A moment hierarchy for spins 1 on a polyhedron of 3 triangles, 9 quadrilaterals, 3 pentagons and 3 hexagons

All 23 sites have spin s = 1. H = Σ J Sᵢ·Sⱼ over 39 bonds:
J = 1 on the path 1–2–…–23, 1–5, 1–7, 2–13, 3–13, 4–17, 6–17, 6–23, 7–22, 8–12, 9–22, 10–21, 11–13, 13–15, 14–20, 16–19, 18–21, 18–23
It has 9.4×10¹⁰ states and 6 site symmetries. Enclose its ground-state energy E₀.

Bounds are rounded outwards (lower ones down, upper ones up). Gaps and percentages come from the printed bounds.

Luttinger–Tisza. As a matrix, J + diag(μ) ⪰ 0 for μ = 2.9 on {1,4,8,10,16,20}, 1.42 on {2,3,11,12,14,15}, 2.95 on {5,9,19}, 3.99 on {6,18,22}, 3.98 on {7,17,21}, 4.91 on {13} and 3 on {23}. Then H + ½Σ μSᵢ² is a sum of squares, and E₀ ≥ −½Σ μ s(s+1) = −½(6×2.9×2 + 6×1.42×2 + 3×2.95×2 + 3×3.99×2 + 3×3.98×2 + 4.91×2 + 3×2) ≥ −66.590. With s² instead, unentangled states have ⟨H⟩ ≥ −33.295.

Or split H into solvable pieces and their symmetry images, and add up the minima. S(A) sums the spins on the sites A:
  S₆·S(5,7,17,23) ≥ −1×(4 + 1) = −5; likewise S₁₈·S(17,19,21,23) and S₂₂·S(7,9,21,23)
  S₁·S(2,5,7) ≥ −1×(3 + 1) = −4 [6 images]
  0.5 S(2,3,13)² ≥ 0; likewise S(11,12,13)² and S(13,14,15)²
Subtract the squares' s(s+1) terms, 4.5×2 = 9. So E₀ ≥ −3×5 − 6×4 − 9 = −48. Luttinger–Tisza's optimum would make S₆·S(5,7,17,23) ≈ −8.0, below its minimum.

Singlets on 1–5, 3–4, 6–23, 7–22, 8–9, 10–21, 11–12, 13–15, 14–20, 16–19, 17–18 give E₀ ≤ −11×2 = −22.

Matrix-product states of spin 0 keeping 10, 30, 100 and 300 multiplets (32 s) certify E₀ ≤ −40.588, −41.143, −41.274 and −41.287. From below, minimize ⟨H⟩ over moments that obey ⟨O†O⟩ ≥ 0 for O in a growing span of operators, and two commutator conditions that any ground state meets. Quadratics are Sᵢ·Sⱼ, Sᵢ×Sⱼ and the symmetric traceless tensors SᵢᵃSⱼᵇ (also with i = j). Gaps are relative to the best trial energy, −41.287:
  the identity and the 23 spins, which is Luttinger–Tisza with the best μ (52 moments, <0.1 s): E₀ ≥ −66.430, gap 61%
  + quadratics on the 39 bonds (598 moments, 0.4 s): E₀ ≥ −43.625, gap 5.7%
  + ⟨[H, Sᵢ·Sⱼ×Sₖ]⟩ = 0 on connected sites, where it needs no new moments (598 moments, 0.3 s): no gain at this precision
  + ⟨[O†, [H, O]]⟩ ≥ 0 on bonds (621 moments, 0.7 s): E₀ ≥ −43.615, gap 5.6%
So −1.8964 ≤ E₀/23 ≤ −1.7950. Entanglement gains at least −33.295 + 41.287 = 7.992, and the enclosure's width, 2.328, is 29% of that.

The quadratics gain 22.805 in reaching −43.625. That bound falls to −46.767 (14% of the gain lost) without Sᵢ·Sⱼ, falls to −59.445 (69% of the gain lost) without Sᵢ×Sⱼ and barely changes without the tensors.

Uncertified mean ⟨Sᵢ·Sⱼ⟩ in the last relaxation (trial state in brackets), for 54 of the 253 pairs:
  distance 1: −1.346 (−1.010) on 6 pairs like 1–2, −1.204 (−1.225) on 6 pairs like 1–5, −1.176 (−1.180) on 6 pairs like 1–7, −0.644 (−1.107) on 3 pairs like 2–3, −0.794 (−0.565) on 6 pairs like 2–13, −1.255 (−1.206) on 3 pairs like 5–6, −1.175 (−1.131) on 6 pairs like 6–7
  distance 2: −0.135 (−0.049) on 6 pairs like 1–3
  distance 3: −0.811 (−0.752) on 6 pairs like 1–9
  distance 4: 0.646 (0.633) on 6 pairs like 1–10
The pieces' gap of 16% arises as the trial state's unrounded correlations give S₆·S(5,7,17,23) ≈ −4.70 against −5, S₁·S(2,5,7) ≈ −3.41 against −4 and 0.5 S(2,3,13)² ≈ 0.76 against 0.

With ⟨H⟩ at most the trial energy, quadratics and commutators certify that in any ground state ⟨Sᵢ·Sⱼ⟩, averaged over the 6 pairs like 2–13, is in [−1.22, −0.17], out of [−2, 1]. Likewise S(S+1) ≤ 64.4, so the total spin is at most 7.